Closed-form bounds for a C₂₄H₁₈ hydrocarbon with four hexagons in the Hubbard model

The molecule is C₂₄H₁₈, with the SMILES C(C1=CC=CC=C1)=C1C=C2C=CC=CC2=CC1=CC1=CC=CC=C1. Its 24 carbons, numbered in that order, have one π orbital each, and the 27 bonds are 1–2–…–7, 8–9–…–24, 1–8, 2–7, 8–17, 10–15 and 19–24. The Hamiltonian is H = −t Σ hᵢⱼ + U Σ nᵢ↑nᵢ↓, where hᵢⱼ = Σσ (c†ᵢσ cⱼσ + h.c.) hops along a bond. Here t = 1 and U = 2, so energies are in units of t.

We bracket E₀, the lowest energy of this finite lattice model with 24 π electrons, from the bond graph and its spectrum. Working figures are rounded, while bounds come from interval arithmetic.

Bounds are rounded outwards (lower ones down, upper ones up), and working figures to the nearest. Gaps and percentages come from the printed bounds, and a percentage after “at least” is rounded down.

The graph is bipartite, with the 12 atoms 1, 3, 5, 7, 9, 11, 13, 15, 17, 19, 21 and 23 on one sublattice and 12 on the other, so by Lieb's theorem the ground state has spin 0. Its adjacency matrix A has no zero eigenvalues, and the eigenvalues are ±x, where y = x² solves y¹² − 27y¹¹ + 315y¹⁰ − … + 16 = 0. So x = 2.4202, 2.1329, 2.1287, 1.8126, 1.4547, 1.2791, 1.2252, 1 (three times), 0.7125 and 0.1236. Dropping the repulsion gives E₀ ≥ −2Σx ≥ −32.580.

Langer and Mattis's bound splits H − 12 by spin, into two copies of Tσ + 0.5Σsᵢ(nᵢσ − ½), where Tσ is one spin's hopping and sᵢ = 2nᵢ,−σ − 1 = ±1 is conserved. With s the diagonal matrix of those signs, each is at least −½tr√(A² + 0.25 − 0.5(As + sA)). Changing sign on one sublattice reverses only the last term, so by concavity it can be dropped:
E₀ ≥ 12 − tr√(A² + 0.25) ≈ 12 − 2(2.4713 + 2.1907 + 2.1866 + 1.8803 + 1.5382 + 1.3734 + 1.3233 + 3×1.1180 + 0.8704 + 0.5151) = −23.4066, and the certified bound is E₀ ≥ −23.407.

Counting closed walks avoids the eigenvalues. From tr A² = 54, Jensen's inequality gives E₀ ≥ 12 − 24√(9/4 + 0.25) ≥ −25.948. The graph has 27 bonds, 36 two-bond paths, 47 three-bond paths, six three-armed stars and four 6-cycles, so tr A⁴ = 2×27 + 4×36 = 198 and tr A⁶ = 2×27 + 12×36 + 6×47 + 12×6 + 12×4 = 888. The Gauss rule with these moments of y = x² has nodes at the roots of 51y² − 295y + 243, 0.9948 and 4.7895, with weights 16.0614 and 7.9386. It can only overestimate √(y + 0.25), whose fourth derivative is negative, so E₀ ≥ −23.742, which recovers 87% of the 2.541 that Jensen lost.

For upper bounds, let the two spins fill the negative levels of −A with opposite staggered potentials ±Δ. At Δ = 0.2, with ω = √(x² + Δ²), each eigenvalue ±x contributes −x²/ω to the hopping energy and Δ/ω to the total staggered moment.

x | eigenvalues | ω | x²/ω | Δ/ω
2.4202 | 2 | 2.4284 | 2.4120 | 0.0824
2.1329 | 2 | 2.1423 | 2.1235 | 0.0934
2.1287 | 2 | 2.1381 | 2.1193 | 0.0935
1.8126 | 2 | 1.8236 | 1.8017 | 0.1097
1.4547 | 2 | 1.4684 | 1.4411 | 0.1362
1.2791 | 2 | 1.2946 | 1.2638 | 0.1545
1.2252 | 2 | 1.2414 | 1.2092 | 0.1611
1.0000 | 6 | 1.0198 | 0.9806 | 0.1961
0.7125 | 2 | 0.7400 | 0.6860 | 0.2703
0.1236 | 2 | 0.2351 | 0.0650 | 0.8507

The hopping energy is −32.1268, and the moment per atom is m = 0.21168. Each atom's double occupancy is (1 − mᵢ²)/4, and uneven moments only lower the total, so this spin-density wave's repulsion is at most 12(1 − m²) ≈ 11.4623, and E₀ ≤ −20.664. A self-consistent unrestricted determinant reaches −20.754, with |n↑ − n↓| = 0.51 (1, 18), 0.38 (9, 16), 0.22 (11, 14), 0.21 (3, 7, 8, 17, 20, 24), 0.19 (5, 12, 13, 22), 0.17 (10, 15) and 0.14 (2, 4, 6, 19, 21, 23) on the atoms in brackets.

The free determinant Φ can also be mixed with Σ(nᵢ↑ − ½)(nᵢ↓ − ½)Φ. Φ's bond orders pᵢⱼ = (sign A)ᵢⱼ are 0.493 (1–2), 0.637 (1–8), 0.576 (2–3), 0.689 (3–4), 0.650 (4–5), 0.560 (8–9), 0.413 (8–17), 0.632 (9–10), 0.525 (10–11), 0.461 (10–15), 0.745 (11–12) and 0.573 (12–13) up to symmetry. Before rounding, they have Σp⁴ = 4.121 over all pairs and Σp³ = 6.255 over bonds. By Wick's theorem the new state has norm² v = (24 + 2×4.121)/16 = 2.015, and lies (32.579 + 2×6.255)/(4v) = 5.594 above Φ. This two-state mixture has about −20.579 + 2.797 − √(2.797² + 4v), and gives E₀ ≤ −21.767.

With the two-state mixture, −23.407 ≤ E₀ ≤ −21.767, a gap of 7.5% of that state's binding energy from separate atoms. A matrix-product state of bond dimension 200 reaches −22.176, so at least 24% of that gap is on the upper side. Redoing the closed-form constructions at other U, with Δ retuned (to 0, the free determinant, for U ≤ 1), gives:

U | E₀ ≥ | ≤ spin-density wave | ≤ two-state mixture | gap to the best of these
0.5 | −29.818 | −29.579 | −29.667 | 0.51%
1 | −27.420 | −26.579 | −26.918 | 1.9%
4 | −17.690 | −12.467 | −12.111 | 42%
8 | −11.423 | −6.606 | 6.523 | 73%
16 | −6.409 | −3.356 | 43.334 | 91%